Bottom of the lowest band, from local energies, in a base-centred orthorhombic lattice with space group Ccce

A particle in the infinite continuum has H = −∇² + V, where

V = −4 C₁ + 5 C₂
C₁ = cos x sin y sin z
C₂ = sin x cos y sin 2z

The coordinates are the phases bᵢ·r of the conventional cell's reciprocal basis, so ∇² = ∂x² + 1.5∂y² + 2∂z², with energies in units of ħ²b₁²/2m. Reciprocal vectors G = (h, j, l) have integer entries with h + j even, and |G|² = h² + 1.5j² + 2l². Bound the least energy E₀, which is measured from V's mean.

Bounds and percentage ranges are rounded outwards (lower limits down, upper ones up). Percentages come from the printed numbers.

Term by term V ≥ −(4×1 + 5×1) = −9, and subdividing the cell proves V ≥ v = −5.01. To improve on E₀ ≥ −5.01, write H = (∇ + ∇S)†·(∇ + ∇S) + ε, with S real and periodic. Here ε = V + ∇²S − |∇S|² is the local energy of exp(−S). The first term is nonnegative and annihilates exp(−S), so min ε ≤ E₀ ≤ max ε (Barta).

Build S from C₁ and C₂. Each symmetrized wave C below has −∇²C = tC, so its coefficient in ∇Cᵢ·∇Cⱼ is that in CᵢCⱼ times (tᵢ + tⱼ − t)/2.

wave | t | size at most
C₁ | 4.5 | 1
C₂ | 10.5 | 1
C₃ = cos 2x | 4 | 1
C₄ = cos 2y | 6 | 1
C₅ = cos 2z | 8 | 1
C₆ = cos 2x cos 2y | 10 | 1
C₇ = sin 2x sin 2y cos z | 12 | 1
C₈ = cos 2x cos 2z | 12 | 1
C₉ = cos 2y cos 2z | 14 | 1
C₁₀ = cos 2x cos 2y cos 2z | 18 | 1
C₁₁ = sin 2x sin 2y cos 3z | 28 | 1
C₁₂ = cos 4z | 32 | 1
C₁₃ = cos 2x cos 4z | 36 | 1
C₁₄ = cos 2y cos 4z | 38 | 1
C₁₅ = cos 2x cos 2y cos 4z | 42 | 1

C₁² = 1/8 + (1/8) C₃ − (1/8) C₄ − (1/8) C₅ − (1/8) C₆ − (1/8) C₈ + (1/8) C₉ + (1/8) C₁₀, so |∇C₁|² = 9/16 + (5/16) C₃ − (3/16) C₄ − (1/16) C₅ + (1/16) C₆ + (3/16) C₈ − (5/16) C₉ − (9/16) C₁₀
C₁C₂ = (1/8) C₇ − (1/8) C₁₁, so ∇C₁·∇C₂ = (3/16) C₇ + (13/16) C₁₁
C₂² = 1/8 − (1/8) C₃ + (1/8) C₄ − (1/8) C₆ − (1/8) C₁₂ + (1/8) C₁₃ − (1/8) C₁₄ + (1/8) C₁₅, so |∇C₂|² = 21/16 − (17/16) C₃ + (15/16) C₄ − (11/16) C₆ + (11/16) C₁₂ − (15/16) C₁₃ + (17/16) C₁₄ − (21/16) C₁₅

For S = s₁C₁ + s₂C₂, ε has mean −0.5625 s₁² − 1.3125 s₂², and its terms include C₁ times −4 − 4.5 s₁ and C₂ times 5 − 10.5 s₂.

The coefficients −8/9 and 10/21 would make ∇²S cancel V. Tuned for a term-by-term estimate, S = −0.88 C₁ + 0.47 C₂ gives
ε = −0.72553125 − 0.04 C₁ + 0.065 C₂ − 0.00729375 C₃ − 0.06189375 C₄ + 0.0484 C₅ + 0.10346875 C₆ + 0.1551 C₇ − 0.1452 C₈ + 0.242 C₉ + 0.4356 C₁₀ + 0.6721 C₁₁ − 0.15186875 C₁₂ + 0.20709375 C₁₃ − 0.23470625 C₁₄ + 0.28993125 C₁₅.
The waves add up to at most 2.8597 in size, so E₀ ≥ −3.586.

Tuned for the true minimum, S = −0.6 C₁ + 0.38 C₂ gives
ε = −0.392025 − 1.3 C₁ + 1.01 C₂ + 0.040925 C₃ − 0.067875 C₄ + 0.0225 C₅ + 0.076775 C₆ + 0.0855 C₇ − 0.0675 C₈ + 0.1125 C₉ + 0.2025 C₁₀ + 0.3705 C₁₁ − 0.099275 C₁₂ + 0.135375 C₁₃ − 0.153425 C₁₄ + 0.189525 C₁₅.
At (0, π/2, π/2), ε ≈ −1.300, and subdivision proves −1.376 ≤ ε ≤ 1.31 everywhere.

Since min ε is concave in S, it can be maximized numerically, and then proved by subdivision. The listed waves join S in order of their terms' sizes in the last ε above. The shortfall is measured from the upper end of −0.7038 ≤ E₀ ≤ −0.7037, which Ritz's method and a Schur complement give in 504 fully symmetric functions (the ground state is positive, so it has that symmetry).

waves in S | rounded coefficients of C₁, C₂ | E₀ ≥ | relative shortfall | time
C₁ and C₂ | −0.60, 0.38 | −1.376 | 96% | 93 ms
+ C₁₀, C₁₁ | −0.65, 0.38 | −1.378 | 96% (no gain) | 0.3 s
+ C₁₃, C₁₄, C₁₅ | −0.71, 0.44 | −1.051 | 49% | 3.0 s
+ C₃, C₄, C₅, C₆, C₇, C₈, C₉, C₁₂ | −0.82, 0.45 | −0.804 | 14% | 0.8 s
+ 15 more from the previous row's ε | −0.85, 0.46 | −0.736 | 4.6% | 1.3 s

Second-order perturbation theory gives −4²×(1/8)/4.5 − 5²×(1/8)/10.5 ≈ −0.7421, which is provably too low, by 5.4% to 5.5% of |E₀|.

Scale V by λ, and compare the first row's bound and relative shortfall with those of the Schur complement on the 7 functions of least t, which lowers λV among the rest to a floor proved afresh for each λ. Barta's bounds use the unrounded coefficients.

λ | E₀ at most | floor of λV | rounded coefficients in S | Barta | Schur
0.25 | −0.0462141 | −1.26 | −0.21, 0.12 | −0.1102 (138%) | −0.0462216 (0.016%)
1 | −0.7037 | −5.01 | −0.60, 0.38 | −1.376 (96%) | −0.7118 (1.2%)
4 | −7.55 | −20.1 | −1.3, 0.94 | −10.70 (42%) | −11.13 (47%)
16 | −50.5 | −80.1 | −1.5, 2.1 | −59.1 (17%) | −77.2 (53%)

Barta's bound is the higher only at λ = 4 and 16.